Where Temple's bound loses for ¹Σg⁺, ³Σu⁺ and ¹Σu⁺ in Li₂⁴⁺ beside a charge −1/2 (line, R = 1.25 bohr)

Two electrons move in the continuum around fixed point charges: Li(1), X and Li(2) lie on a line in that order, with spacing R, where R = 1.25. In atomic units Ĥ = h₁ + h₂ + 1/r₁₂, with h = −∇²/2 − 3/r_Li(1) + (1/2)/r_X − 3/r_Li(2). Energies omit the Coulomb energy among the centres, −2·(3/2)/1.25 + 9/2.5 = 1.2. The point group is D∞h, of whose rotations about the z axis only multiples of 45° are used to sort the states. In each of the sectors ¹Σg⁺ (totally symmetric), ³Σu⁺ (transforming like z) and ¹Σu⁺, the levels are E₀ ≤ E₁ ≤ …, with each multiplet counted once. How is a trial function's residual spread over kinetic energy, and what does weighting it gain?

Bounds are rounded outwards (lower ones and ρ down, upper ones up), and gaps and percentages come from the printed numbers. Gaps, w and w·m are rounded up, and shares of ‖r‖² down.

Certified lower bounds on the levels of h include −5.324 (1σg), −5.282 (1σu), −2.214 (2σg) and −1.793 (3σg). Their sums bound the levels of Ĥ, as the repulsion is positive. Bazley's projection, 1/r₁₂ ≥ (Q r₁₂ Q)⁻¹ with Q spanned by the pairs of 31 orbitals, restores part of it:

sector | some low configurations without repulsion | Bazley's E₀ ≥ | Bazley's E₁ ≥
¹Σg⁺ | (1σg)² −10.648, (1σu)² −10.564, 1σg 2σg −7.538 | −10.207 | −9.036
³Σu⁺ | 1σg 1σu −10.606, 1σu 2σg −7.496, 1σu 3σg −7.075 | −10.206 | −6.934
¹Σu⁺ | 1σg 1σu −10.606, 1σu 2σg −7.496, 1σu 3σg −7.075 | −9.039 | −6.882

For a normalized ψ of K symmetrized correlated Gaussians, λ = ⟨Ĥ⟩ is an upper bound and r = (Ĥ − λ)ψ is the residual. If λ < ρ ≤ E₁, then (Ĥ − E₀)(Ĥ − ρ) ≥ 0, which gives Temple's E₀ ≥ λ − ‖r‖²/(ρ − λ). Even with half its kinetic energy, h is certified to stay above −11.6. So with T the electrons' kinetic energy and any s > 0, Ĥ + c ≥ (T + s)/2 for c = 23.2 + s/2. Dividing the product by Ĥ + c discounts the residual's short wavelengths, and gives the weighted bound E₀ ≥ λ − μ(ρ + c)/(ρ − λ) for a certified μ ≥ 2⟨r|(T + s)⁻¹|r⟩. Both norms are rounded up far enough to cover the rounding of λ.

Both norms come from m(t) = ⟨r|exp(−tT)|r⟩, in which kinetic energies above about 1/t are damped: ‖r‖² = m(0), and μ must be at least 2∫exp(−st)m(t)dt over t > 0. That integrand is convex, so trapezoids overestimate it, and any μ ≥ Σ w·m will do. The weight w is exp(−st) times the lengths of the intervals beside t, with 2/s for the unbounded one. Each sector's first table has m for several bases, and that sum for the largest, all rounded up. Its second compares some smaller bases' gaps with their error, estimated by the height δ of their λ above the best one.

¹Σg⁺ has ρ = −9.036, s = 5 and c = 25.7:

t | m, K = 8 | m, K = 32 | m, K = 128 | w | w·m
0 | 9.40 | 2.07 | 0.394 | 2.00×10⁻⁷ | 7.88×10⁻⁸
2×10⁻⁷ | not computed | not computed | 0.0481 | 1.00×10⁻⁶ | 4.81×10⁻⁸
1×10⁻⁶ | not computed | not computed | 0.00590 | 4.80×10⁻⁶ | 2.84×10⁻⁸
5×10⁻⁶ | not computed | 0.310 | 0.00103 | 1.90×10⁻⁵ | 1.96×10⁻⁸
2×10⁻⁵ | not computed | 0.0835 | 0.000363 | 9.50×10⁻⁵ | 3.45×10⁻⁸
0.0001 | 1.84 | 0.0236 | 0.000106 | 0.000480 | 5.09×10⁻⁸
0.0005 | 0.603 | 0.00729 | 3.77×10⁻⁵ | 0.00190 | 7.17×10⁻⁸
0.002 | 0.204 | 0.00227 | 1.58×10⁻⁵ | 0.00941 | 1.49×10⁻⁷
0.01 | 0.0360 | 0.000504 | 3.71×10⁻⁶ | 0.0457 | 1.70×10⁻⁷
0.05 | 0.00621 | 8.71×10⁻⁵ | 3.88×10⁻⁷ | 0.148 | 5.75×10⁻⁸
0.2 | 0.00136 | 1.60×10⁻⁵ | 4.14×10⁻⁸ | 0.203 | 8.41×10⁻⁹

The sum is at most 7.17×10⁻⁷. With μ = 7.19×10⁻⁷ and λ = −10.2037708 the gap is 7.19×10⁻⁷·16.664/1.1677708 ≤ 0.0000103, against Temple's 0.394/1.1677708 ≤ 0.338. So E₀ ∈ [−10.2037811, −10.2037708].

K | λ | δ | ‖r‖² | μ | Temple gap/δ | weighted gap/δ
1 | −9.346 | 0.858 | 50.2 | 1.52 | 189 | 95
2 | −10.007 | 0.197 | 43.7 | 0.425 | 228 | 37
4 | −10.158 | 0.0458 | 29.2 | 0.106 | 568 | 34
8 | −10.2002 | 0.00357 | 9.40 | 0.00774 | 2262 | 31

³Σu⁺ has ρ = −6.934, s = 5 and c = 25.7:

t | m, K = 8 | m, K = 32 | m, K = 128 | w | w·m
0 | 9.32 | 1.98 | 0.378 | 5.00×10⁻⁸ | 1.89×10⁻⁸
5×10⁻⁸ | not computed | not computed | 0.135 | 2.00×10⁻⁷ | 2.70×10⁻⁸
2×10⁻⁷ | not computed | not computed | 0.0420 | 9.50×10⁻⁷ | 3.99×10⁻⁸
1×10⁻⁶ | not computed | not computed | 0.00436 | 4.80×10⁻⁶ | 2.10×10⁻⁸
5×10⁻⁶ | not computed | 0.266 | 0.000517 | 1.90×10⁻⁵ | 9.83×10⁻⁹
2×10⁻⁵ | not computed | 0.0670 | 0.000175 | 9.50×10⁻⁵ | 1.67×10⁻⁸
0.0001 | 1.79 | 0.0157 | 5.74×10⁻⁵ | 0.000480 | 2.76×10⁻⁸
0.0005 | 0.586 | 0.00395 | 2.23×10⁻⁵ | 0.00190 | 4.24×10⁻⁸
0.002 | 0.196 | 0.00110 | 9.68×10⁻⁶ | 0.00941 | 9.11×10⁻⁸
0.01 | 0.0343 | 0.000238 | 2.46×10⁻⁶ | 0.0457 | 1.13×10⁻⁷
0.05 | 0.00569 | 4.75×10⁻⁵ | 3.19×10⁻⁷ | 0.148 | 4.73×10⁻⁸
0.2 | 0.00115 | 6.87×10⁻⁶ | 4.81×10⁻⁸ | 0.203 | 9.77×10⁻⁹

The sum is at most 4.65×10⁻⁷. With μ = 4.65×10⁻⁷ and λ = −10.20223434 the gap is 4.65×10⁻⁷·18.766/3.26823434 ≤ 0.00000268, against Temple's 0.378/3.26823434 ≤ 0.116. So E₀ ∈ [−10.20223702, −10.20223434].

K | λ | δ | ‖r‖² | μ | Temple gap/δ | weighted gap/δ
2 | −10.007 | 0.195 | 43.7 | 0.424 | 73 | 13
4 | −10.158 | 0.0442 | 29.2 | 0.106 | 205 | 14
8 | −10.1993 | 0.00293 | 9.32 | 0.00742 | 974 | 15
16 | −10.20198 | 0.000254 | 4.00 | 0.000622 | 4819 | 14
32 | −10.202210 | 2.43×10⁻⁵ | 1.98 | 6.62×10⁻⁵ | 24932 | 16

¹Σu⁺ has ρ = −6.882, s = 5 and c = 25.7:

t | m, K = 8 | m, K = 32 | m, K = 128 | w | w·m
0 | 12.3 | 2.54 | 0.403 | 2.00×10⁻⁷ | 8.06×10⁻⁸
2×10⁻⁷ | not computed | not computed | 0.0837 | 1.00×10⁻⁶ | 8.37×10⁻⁸
1×10⁻⁶ | not computed | not computed | 0.0178 | 4.80×10⁻⁶ | 8.55×10⁻⁸
5×10⁻⁶ | not computed | not computed | 0.00463 | 1.90×10⁻⁵ | 8.80×10⁻⁸
2×10⁻⁵ | not computed | 0.301 | 0.00185 | 9.50×10⁻⁵ | 1.76×10⁻⁷
0.0001 | 4.44 | 0.0898 | 0.000574 | 0.000480 | 2.76×10⁻⁷
0.0005 | 1.30 | 0.0211 | 0.000155 | 0.00190 | 2.95×10⁻⁷
0.002 | 0.401 | 0.00715 | 5.37×10⁻⁵ | 0.00941 | 5.06×10⁻⁷
0.01 | 0.0904 | 0.00158 | 1.05×10⁻⁵ | 0.0457 | 4.80×10⁻⁷
0.05 | 0.0149 | 0.000248 | 1.18×10⁻⁶ | 0.148 | 1.75×10⁻⁷
0.2 | 0.00249 | 4.13×10⁻⁵ | 1.42×10⁻⁷ | 0.203 | 2.89×10⁻⁸

The sum is at most 2.28×10⁻⁶. With μ = 2.28×10⁻⁶ and λ = −8.8887403 the gap is 2.28×10⁻⁶·18.818/2.0067403 ≤ 0.0000214, against Temple's 0.403/2.0067403 ≤ 0.201. So E₀ ∈ [−8.8887617, −8.8887403].

K | λ | δ | ‖r‖² | μ | Temple gap/δ | weighted gap/δ
1 | −8.113 | 0.776 | 40.2 | 1.35 | 42 | 27
2 | −8.694 | 0.195 | 35.9 | 0.397 | 102 | 21
4 | −8.842 | 0.0467 | 23.1 | 0.108 | 252 | 22
16 | −8.8876 | 0.00114 | 5.88 | 0.00250 | 2572 | 21
32 | −8.88860 | 0.000140 | 2.54 | 0.000349 | 9042 | 23

At most 2.72 m(t) of ‖r‖² can lie at kinetic energies T < 1/t, so the rest lies higher. That share is shown for the largest basis, using a lower bound on its ‖r‖². The table also gives the factors by which the error and the two norms fall as K grows, and the enclosure's width relative to the ionization energy (the ion's ground energy, from a separate trial function, less this level's upper bound: −5.323 + 10.203 = 4.880 for ¹Σg⁺, −5.323 + 10.202 = 4.879 for ³Σu⁺, −5.323 + 8.888 = 3.565 for ¹Σu⁺).

sector | share of ‖r‖² | K | δ falls by | μ by | ‖r‖² by | width | seconds for the largest basis
¹Σg⁺ | 1 − 2.72·0.00590/0.392 ≥ 95% at T > 1000000 | 2 → 8 | 55 | 55 | 4.6 | 0.00021% | 20
³Σu⁺ | 1 − 2.72·0.00436/0.377 ≥ 96% at T > 1000000 | 8 → 32 | 121 | 112 | 4.7 | 0.000055% | 22
¹Σu⁺ | 1 − 2.72·0.0178/0.402 ≥ 87% at T > 1000000 | 4 → 32 | 334 | 309 | 9.1 | 0.00060% | 21